Boundary terms in a cluster bound for the attractive Hubbard model on the Laves graph at n = 1/2

Spin-½ electrons move on an infinite three-dimensional lattice with sites A, B, C and D in each cell. Each cell's bonds, with the far end's cell offset in brackets, are A–B, A–C, A–D, B–C(1,0,0), C–D(0,1,0), D–B(0,0,1). Each site has three bonds.

  H = −Σ_bonds t T_ij + Σ_sites U d_i,

with T_ij = Σ_σ (c†_iσ c_jσ + h.c.), n_i = n_i↑ + n_i↓ and d_i = n_i↑ n_i↓. Here t = 1 and U = −4. There are n = 1/2 electrons per site, or 2 per cell, and e is the ground-state energy per site.

Take the cluster A000 B000 C000 D000 B001, with sites numbered 1 to 5 in that order. Sites are named by position, so B100 is site B of cell (1,0,0). Which equalities between the means of equivalent operators raise its lower bound on e most, starting from equal weights?

Bounds are rounded outwards (lower ones down, upper ones up). Gaps and percentages come from the printed numbers.

Averaging a ground state over the lattice's symmetries keeps its energy and gives equivalent terms equal means. All sites are equivalent. So if a cluster operator h has the same total coefficient, for each type of term, as one cell of H − μ Σ n_i, then 4e − 2μ = ⟨h⟩, which is at least the lowest level λ of h over all sectors of particle number and Sᶻ. Each bound has its own best μ, and a cluster's means refer to a mixture of the lowest states of h with the right density. The cluster has the bonds 12 13 14 45. Equal weights give
  h = −1.5(T_12 + T_13 + T_14 + T_45) − 3.2(d_1 + d_2 + d_3 + d_4 + d_5) − μ[0.8(n_1 + n_2 + n_3 + n_4 + n_5)],
and e ≥ −1.9907 at μ ≈ −2.86. The largest sector has 100 states. Some of the means that should agree are (uncertified)
  d_1 0.356, d_2 0.050, d_3 0.050, d_4 0.160, d_5 0.109;
  T_12 0.970, T_13 0.970, T_14 1.135, T_45 0.687;
  n_1 1.074, n_2 0.260, n_3 0.260, n_4 0.576, n_5 0.331.

Upper bounds come from trial states. Uncorrelated sites, filled at random so as to minimize just the on-site terms, have energy −1. A BCS state (on-site pair amplitudes up to 0.31) gives e ≤ −1.4896. Separate rods holding 5/6 of the bonds, in matrix-product states of bond dimension 50, give e ≤ −1.4357. A gap is the distance from a lower bound to −1.4896, relative to the energy −1 + 1.4896 = 0.4896 gained over the uncorrelated sites.

If operators F and G are equivalent in the lattice, a multiple of F − G may be added to h, and the best one forces ⟨F⟩ = ⟨G⟩. We write P_ij = c†_i↑ c†_i↓ c_j↓ c_j↑ + h.c., X_ij = Σ_σ (c†_iσ c_jσ + h.c.) n_i,−σ and Y_ij = Σ_σ (c†_iσ c_jσ + h.c.)(n_i,−σ − n_j,−σ)². For the five types of operator whose means disagree most, among simple ones on up to three orbitals, imposing just the most violated relation gives
  n_1 − n_2, with mean 0.814: e ≥ −1.9203;
  n_1 T_45 − n_3 T_12, with mean 0.463: e ≥ −1.9623;
  T_14 − T_45, with mean 0.448: e ≥ −1.9646;
  X_14 − X_21, with mean 0.389: e ≥ −1.9634;
  Y_14 − Y_45, with mean 0.342: e ≥ −1.9758.
Each step below makes such trials and keeps the best, reoptimizing all coefficients. An arrow is a translation, and ~ another symmetry.
step | F | G | their sites | ⟨F⟩, ⟨G⟩ before | both after | lower bound | its rise as a share of the starting gap
1 | n_1 | n_2 | A000 ~ B000 | 1.074, 0.260 | 0.715 | −1.9203 | 14%
2 | n_1 | n_3 | A000 ~ C000 | 0.715, 0.165 | 0.533 | −1.8673 | 11%
3 | n_4 | n_5 | D000 ~ B001 | 0.630, 0.270 | 0.416 | −1.8528 | 2.9%
4 | P_23 | P_15 | B000 C000 ~ A000 B001 | 0.370, 0.116 | 0.186 | −1.8376 | 3.0%
5 | Y_45 | Y_14 | D000 B001 ~ A000 D000 | 0.678, 0.506 | 0.528 | −1.8349 | 0.5%
6 | n_1 | n_5 | A000 ~ B001 | 0.557, 0.414 | 0.500 | −1.8293 | 1.1%
7 | d_5 | d_1 | B001 ~ A000 | 0.189, 0.110 | 0.125 | −1.7884 | 8.2%
8 | T_45 | T_13 | D000 B001 ~ A000 C000 | 0.873, 0.744 | 0.838 | −1.7848 | 0.7%
9 | n_2 T_45 | n_5 T_12 | B000 D000 B001 ~ B001 A000 B000 | 0.450, 0.320 | 0.316 | −1.7827 | 0.4%
10 | T_14 | T_12 | A000 D000 ~ A000 B000 | 0.835, 0.750 | 0.810 | −1.7806 | 0.4%
11 | Y_23 | Y_15 | B000 C000 ~ A000 B001 | 0.371, 0.267 | 0.306 | −1.7778 | 0.6%
12 | d_3 T_45 | d_5 T_13 | C000 D000 B001 ~ B001 A000 C000 | 0.121, 0.060 | 0.076 | −1.7756 | 0.4%
13 | n_5 T_13 | n_3 T_45 | B001 A000 C000 ~ C000 D000 B001 | 0.318, 0.260 | 0.321 | −1.7728 | 0.6%
14 | n_1 T_23 | n_4 T_15 | A000 B000 C000 ~ D000 A000 B001 | 0.117, 0.059 | 0.087 | −1.7707 | 0.4%
15 | P_34 | P_15 | C000 D000 ~ A000 B001 | 0.200, 0.146 | 0.154 | −1.7689 | 0.4%

At step 7 the largest mismatch, 0.099 between T_14 and T_45, would have gained 0.0188, against 0.0409 for the one kept. Steps 4, 5, 9, 11, 12, 13, 14 and 15 bring in operators that h did not contain. Rounded to three decimals, the final certificate, at μ = −2.94, adds to h
  0.336(n_1 − n_2) + 0.387(n_1 − n_3) − 0.425(n_4 − n_5) + 0.243(P_23 − P_15) + 0.411(Y_45 − Y_14) + 2.955(n_1 − n_5) + 3.958(d_5 − d_1) + 0.568(T_45 − T_13) − 0.048(n_2 T_45 − n_5 T_12) + 0.484(T_14 − T_12) + 0.183(Y_23 − Y_15) + 1.079(d_3 T_45 − d_5 T_13) + 0.439(n_5 T_13 − n_3 T_45) + 0.272(n_1 T_23 − n_4 T_15) + 0.25(P_34 − P_15).
With 0, 1, 2, … electrons the lowest levels are about 0.00, −0.57, −1.195, −1.195, −1.196, −1.190, −1.196, −0.80, −0.40, 5.29, 7.52. The proved minimum gives e ≥ [−1.1964 − 2.94 × 2]/4 = −1.7691. A separate certificate, not shown, has less rounded coefficients, and its own minimum over all particle numbers gives −1.7689.

Optimizing the weights of H's terms imposes 11 relations and gives −1.7690. Whole families, with S_i the spin at i, S_ij = ½ c†_i σ c_j + h.c. (σ being the Pauli matrices) and R_kij = c†_k↑ c†_k↓ (c_i↓ c_j↑ + c_j↓ c_i↑) + h.c., add to that:
family | more relations | lower bound | share of that gap closed
+ S_k·S_ij | 18 | −1.7457 | 8.3%
+ Y_ij | 6 | −1.7465 | 8.1%
+ R_kij | 18 | −1.7472 | 7.8%
+ T_ij | 3 | −1.7483 | 7.4%
+ S_i·S_j | 6 | −1.7510 | 6.4%
+ X_ij | 16 | −1.7515 | 6.3%
+ d_k T_ij | 18 | −1.7597 | 3.3%
+ P_ij | 6 | −1.7610 | 2.9%
+ n_k T_ij | 18 | −1.7613 | 2.8%
+ n_k S_i·S_j | 18 | −1.7623 | 2.4%
+ n_i d_j | 16 | −1.7645 | 1.6%
+ n_i n_j | 6 | −1.7646 | 1.6%
+ d_k S_i·S_j | 18 | −1.7663 | 1.0%
+ n_k n_i n_j | 5 | −1.7667 | 0.8%
+ d_i d_j | 6 | −1.7681 | 0.3%
+ the families on up to two orbitals together | 65 | −1.7312 | 14%
The first eight families' largest mismatches at the optimized weights are S_5·S_14 −0.064 against S_2·S_13 −0.110; Y_23 0.558 against Y_15 0.269; R_213 0.246 against R_514 0.151; T_23 0.850 against T_15 0.559; S_1·S_5 −0.021 against S_2·S_3 −0.059; X_23 0.274 against X_51 0.136; d_5 T_14 0.052 against d_2 T_13 0.014; P_23 0.259 against P_15 0.123.
The last row took 2 s from a warm start, and the 15 chosen relations reach 85% of its gain over their starting point.

The gap 0.2416 of the best bound splits among the terms of H by the difference of their uncertified means:
term | coefficient per site | mean in the bound | in the best trial state | part of the gap
d_i | −4 | 0.1330 | 0.1563 | −0.093
T_ij | −1.5 | 0.7994 | 0.5762 | 0.335

Result: −1.7312 ≤ e ≤ −1.4896, a gap of 49%. The lower bound comes from adding the families on up to two orbitals together, by a separate certificate that is not shown.